C–H stretches of 2-methyltetrazole with 2 quanta

In 2-methyltetrazole (SMILES Cn1ncnn1), take 3 C–H bonds that share their C atom, namely those of the CH₃ group, and no other motion. With Δrᵢ a bond's extension and Morse parameters a = (1.9, 1.93, 1.93) Å⁻¹, let xᵢ = aᵢΔrᵢ ∈ ℝ, pᵢ = −i∂/∂xᵢ and yᵢ = 1 − exp(−xᵢ). Masses, angles and B3LYP/def2-SVP force constants, rounded, give in cm⁻¹

H = 65.5p₁² + 67.5(p₂² + p₃²) − 3.55(p₁p₂ + p₁p₃) − 3.46p₂p₃ + 38600y₁² + 36400(y₂² + y₃²) + 160(y₁y₂ + y₁y₃) + 380y₂y₃.

With eigenvalues E₀ ≤ E₁ ≤ … counted by multiplicity, enclose the cluster E₄ to E₉, in which the bonds share 2 quanta. All claims are about this model, not about experiment.

Bounds, including derived ones and the highest Ritz value, are rounded outwards (lower ones down, upper ones up), and the fraction paid for each cross term is rounded up. Percentages come from the printed numbers.

Uncoupled, the Morse levels are 3180.126(v + ½) − 65.5(v + ½)² for bond 1 and 3134.964(v + ½) − 67.5(v + ½)² for bonds 2, 3. In products of those states the cluster's diagonal energies are 10643.0 for |200⟩; 10725.4 for |110⟩, |101⟩; 10541.1 for |020⟩, |002⟩; 10676.8 for |011⟩. Moving one quantum gives elements such as ⟨200|H|110⟩ = −49.7, ⟨110|H|101⟩ = −29.9, ⟨110|H|020⟩ = −49.6, ⟨110|H|011⟩ = −36.3 and ⟨020|H|011⟩ = −40.9; for harmonic bonds 1 and 2 with a single quantum it would be −1.775·23.74 + 80/23.74 = −38.8, where 23.74 is the geometric mean of √(38600/65.5) and √(36400/67.5). The eigenvalues of this block are the usual local-mode estimate, and are not bounds.

To count levels, pay for each cross term out of its two squares (2|ab| ≤ a² + b²). That leaves (0.946, 0.947, 0.947) of the pᵢ² terms and (0.994, 0.991, 0.991) of the yᵢ² terms, so H is at least a sum of Morse oscillators with levels 3083.778(v + ½) − 61.963(v + ½)² for bond 1 and 3036.997(v + ½) − 63.9225(v + ½)² for bonds 2, 3. It gives E₄ ≥ 10221.8, which is 268 too low. But it has just 10 states with at most 2 quanta, and the lowest of the others, |003⟩, proves E₁₀ ≥ 12875.3.

That is 2109 above the highest Ritz value in those 10 products, 10766.41, so Temple's inequality, with that Ritz vector's variance, gives E₉ ≥ 10761.28. For the other levels it would divide by spacings inside the cluster. Lehmann's method needs only the outer gap: if (H − λ)(H − 12875.3) is negative on a j-dimensional space, then E_(10−j) > λ. The table gives the distance between Lehmann's and Ritz's bounds before rounding, for three levels and for the widest in the cluster, which is also given relative to the cluster's spread of 275.

quanta in the basis | functions | E₀ | E₄ | E₉ | widest | widest/spread | time
≤ 2 | 10 | 0.065 | 8.9 | 5.1 | 8.9 | 3.2% | 40 ms
≤ 4 | 35 | 0.00053 | 1.3 | 0.59 | 1.3 | 0.47% | 80 ms
≤ 6 | 84 | 9.0×10⁻⁶ | 0.015 | 0.0097 | 0.015 | 0.0055% | 200 ms
≤ 8 | 165 | 5.0×10⁻⁷ | 0.00039 | 0.00024 | 0.00039 | 0.00014% | 400 ms

The best enclosures are 4674.20586 ≤ E₀ ≤ 4674.20587 and the following. The last column is the Ritz state's weight on products with all quanta in one bond, uncertified.

level | enclosure | block's eigenvalue | which is | weight
E₄ | [10489.6096, 10489.6101] | 10492.95 | too high | 0.73
E₅ | [10528.8649, 10528.8653] | 10531.43 | too high | 0.95
E₆ | [10603.1249, 10603.1254] | 10605.90 | too high | 0.80
E₇ | [10688.1359, 10688.1363] | 10690.08 | too high | 0.26
E₈ | [10764.4749, 10764.4752] | 10766.25 | too high | 0.05
E₉ | [10764.5663, 10764.5667] | 10766.29 | too high | 0.21

The same calculation encloses the lower clusters. The lowest 3 levels of a cluster span [130.61, 130.62] with 1 quantum and [113.51, 113.52] with 2. So for these C–H bonds the span provably shrinks from 1 to 2 quanta.

Gaps and ratios use the printed bounds unless stated. Intermediate decimals and uncertified values are each rounded from full precision.